The saturation field of the extended Hubbard model on the pyrochlore lattice

Spin-½ electrons move on an infinite three-dimensional lattice with sites A, B, C and D in each cell. Each cell's bonds, with the far end's cell offset in brackets, are A–B, A–C, A–D, B–C, B–D, C–D, B–A(1,0,0), C–A(0,1,0), D–A(0,0,1), B–D(1,0,−1), B–C(1,−1,0), C–D(0,1,−1). Each site has six bonds.

  H = Σ_bonds [−t T_ij + V n_i n_j] + Σ_sites U d_i,

with T_ij = Σ_σ (c†_iσ c_jσ + h.c.), n_i = n_i↑ + n_i↓ and d_i = n_i↑ n_i↓. Here t = 1, V = 1 and U = 8. There is n = 1 electron per site. A field adds −ω times the total Sᶻ. What is the least ω = ω_c at which the state with all spins up is a ground state?

Bounds are rounded outwards (lower ones down, upper ones up), and Lanczos's values of Δ up. Percentages come from the printed bounds.

A lower bound on ω_c. The polarized state cannot hop, and is an eigenstate of H with energy 3 per site. If one flipped spin changes H by Δ, a dilute gas of them wins for ω < −Δ. Apply −2 S⁻_A + 3 S⁻_B + S⁻_C − 2 S⁻_D, summed over the cells R with phase exp(ik·R) at k = (0, 0, 0). Lanczos's recursion from this state has the diagonal elements 0, 7, 68/9, 63764/7713, ≈7.7769 and squared couplings 16, 18, 857/81, ≈20.432. Numbers marked ≈ are rounded from exact fractions, which the later steps use. Two vectors give Δ = 3.5 − √(12.25 + 16) ≤ −1.8150, and further ones −2.1818, −2.2290 and −2.2420.
A larger basis has every configuration, up to translation, that H reaches in a few steps from a flip within one site. At k = (0, 0, 0) the proved bounds are:
steps | configurations | ω_c is at least
1 | 28 | 1.9783
2 | 100 | 2.2093
3 | 292 | 2.2395
4 | 604 | 2.2446
The flip can also fall apart. A hole at k = (0, 0, 0) changes H by at most −8.0000, and a distant down electron at k = (0, 0, 0) by at most 8.0000, which together prove nothing.

An upper bound. Spread the terms of one cell of H − ωSᶻ − μ Σ n_i over equivalent places in a cluster operator h. The whole is then a positive sum of symmetric copies of h, so if all spins up is lowest in each, it is an exact ground state. The table has the least ω for which this was proved, with each type of term's total shared equally and with the shares optimized. All sites are equivalent. Sites are named by position, so B100 is site B of cell (1,0,0).
row | sites | bonds | equal weights | optimized | excess over 2.2446 | seconds
(a) | A000 B000 | 1 | 11.042 | 11.042 | 392% | <0.1
(b) | A000 B000 C000 | 3 | 6.170 | 6.170 | 175% | <0.1
(c) | A000 B000 C000 D000 | 6 | 4.383 | 4.383 | 95% | <0.1
(d) | A000 B000 C000 D000 A001 | 7 | 6.548 | 4.151 | 85% | 0.3
(e) | A001 B001 C001 D001 D010 A011 | 9 | 7.428 | 3.795 | 69% | 1
(f) | A011 B011 C011 D011 C101 D110 A111 | 12 | 7.334 | 3.358 | 50% | 3

Row (a), with sites numbered from 1 as listed, has bonds 12. At ω = 11.05 and μ = 13.493, take
  h = −12 T_12 + 32(d_1 + d_2)/2 + 12 n_1 n_2 − 53.972(n_1 + n_2)/2 − 44.2(Sᶻ_1 + Sᶻ_2)/2.
All spins up has −64.072. With Sᶻ lower by ½, 1, 3/2, … the lowest levels exceed that by about 0.06, 0.02, 22.16, 44.20. So ω_c ≤ 11.05. The table's 11.042 has a separate certificate, not shown, with less rounded coefficients.

Row (b) has bonds 12 13 23. At ω = 6.17 and μ = 7.363, take
  h = −12(T_12 + T_13 + T_23)/3 + 32(d_1 + d_2 + d_3)/3 + 12(n_1 n_2 + n_1 n_3 + n_2 n_3)/3 − 29.452(n_1 + n_2 + n_3)/3 − 24.68(Sᶻ_1 + Sᶻ_2 + Sᶻ_3)/3.
All spins up has −29.792. The levels exceed that by about 1.93, 0.0004, 0.008, 8.23, 18.38, 24.68. So ω_c ≤ 6.17.

Row (d) has bonds 12 13 14 23 24 34 45. At ω = 4.16 and μ = 8.562, take
  h = −5.446(T_12 + T_13 + T_23)/3 − 5.797(T_14 + T_24 + T_34)/3 − 0.757 T_45 + 18.084(d_1 + d_2 + d_3)/3 + 13.808 d_4 + 0.108 d_5 + 0.96(n_1 n_2 + n_1 n_3 + n_2 n_3)/3 + 9.519(n_1 n_4 + n_2 n_4 + n_3 n_4)/3 + 1.521 n_4 n_5 − 15.994(n_1 + n_2 + n_3)/3 − 16.573 n_4 − 1.681 n_5 − 11.669(Sᶻ_1 + Sᶻ_2 + Sᶻ_3)/3 − 4.469 Sᶻ_4 − 0.502 Sᶻ_5.
All spins up has −30.568. The levels exceed that by about 0.11, 0.007, 0.01, 0.04, 0.35, 3.29, 4.90, 8.44, 14.21, 16.64. So ω_c ≤ 4.16. The table's 4.151 has a separate certificate.

Row (e) has bonds 12 13 14 23 24 34 35 36 56. At ω = 3.8 and μ = 9.007, take
  h = −4.287(T_12 + T_14 + T_24)/3 − 5.15(T_13 + T_23 + T_34)/3 − 1.915(T_35 + T_36)/2 − 0.648 T_56 + 13.85(d_1 + d_2 + d_4)/3 + 16.163 d_3 + 1.987(d_5 + d_6)/2 − 0.667(n_1 n_2 + n_1 n_4 + n_2 n_4)/3 + 7.898(n_1 n_3 + n_2 n_3 + n_3 n_4)/3 + 5.413(n_3 n_5 + n_3 n_6)/2 − 0.644 n_5 n_6 − 10.533(n_1 + n_2 + n_4)/3 − 20.299 n_3 − 5.196(n_5 + n_6)/2 − 8.76(Sᶻ_1 + Sᶻ_2 + Sᶻ_4)/3 − 4.312 Sᶻ_3 − 2.128(Sᶻ_5 + Sᶻ_6)/2.
All spins up has −31.628. The levels exceed that by about 0.06, 0.003, 0.005, 0.006, 0.009, 0.47, 1.53, 3.95, 6.16, 8.00, 13.05, 15.20. So ω_c ≤ 3.8. The table's 3.795 has a separate certificate.

Row (f) is best, and equal weights reach only 4.383. Result: 2.2446 ≤ ω_c ≤ 3.358. So no larger complex can lie more than 1.1134 per flip below the best of the trial states. The upper bound comes from row (f), by a separate certificate that is not shown.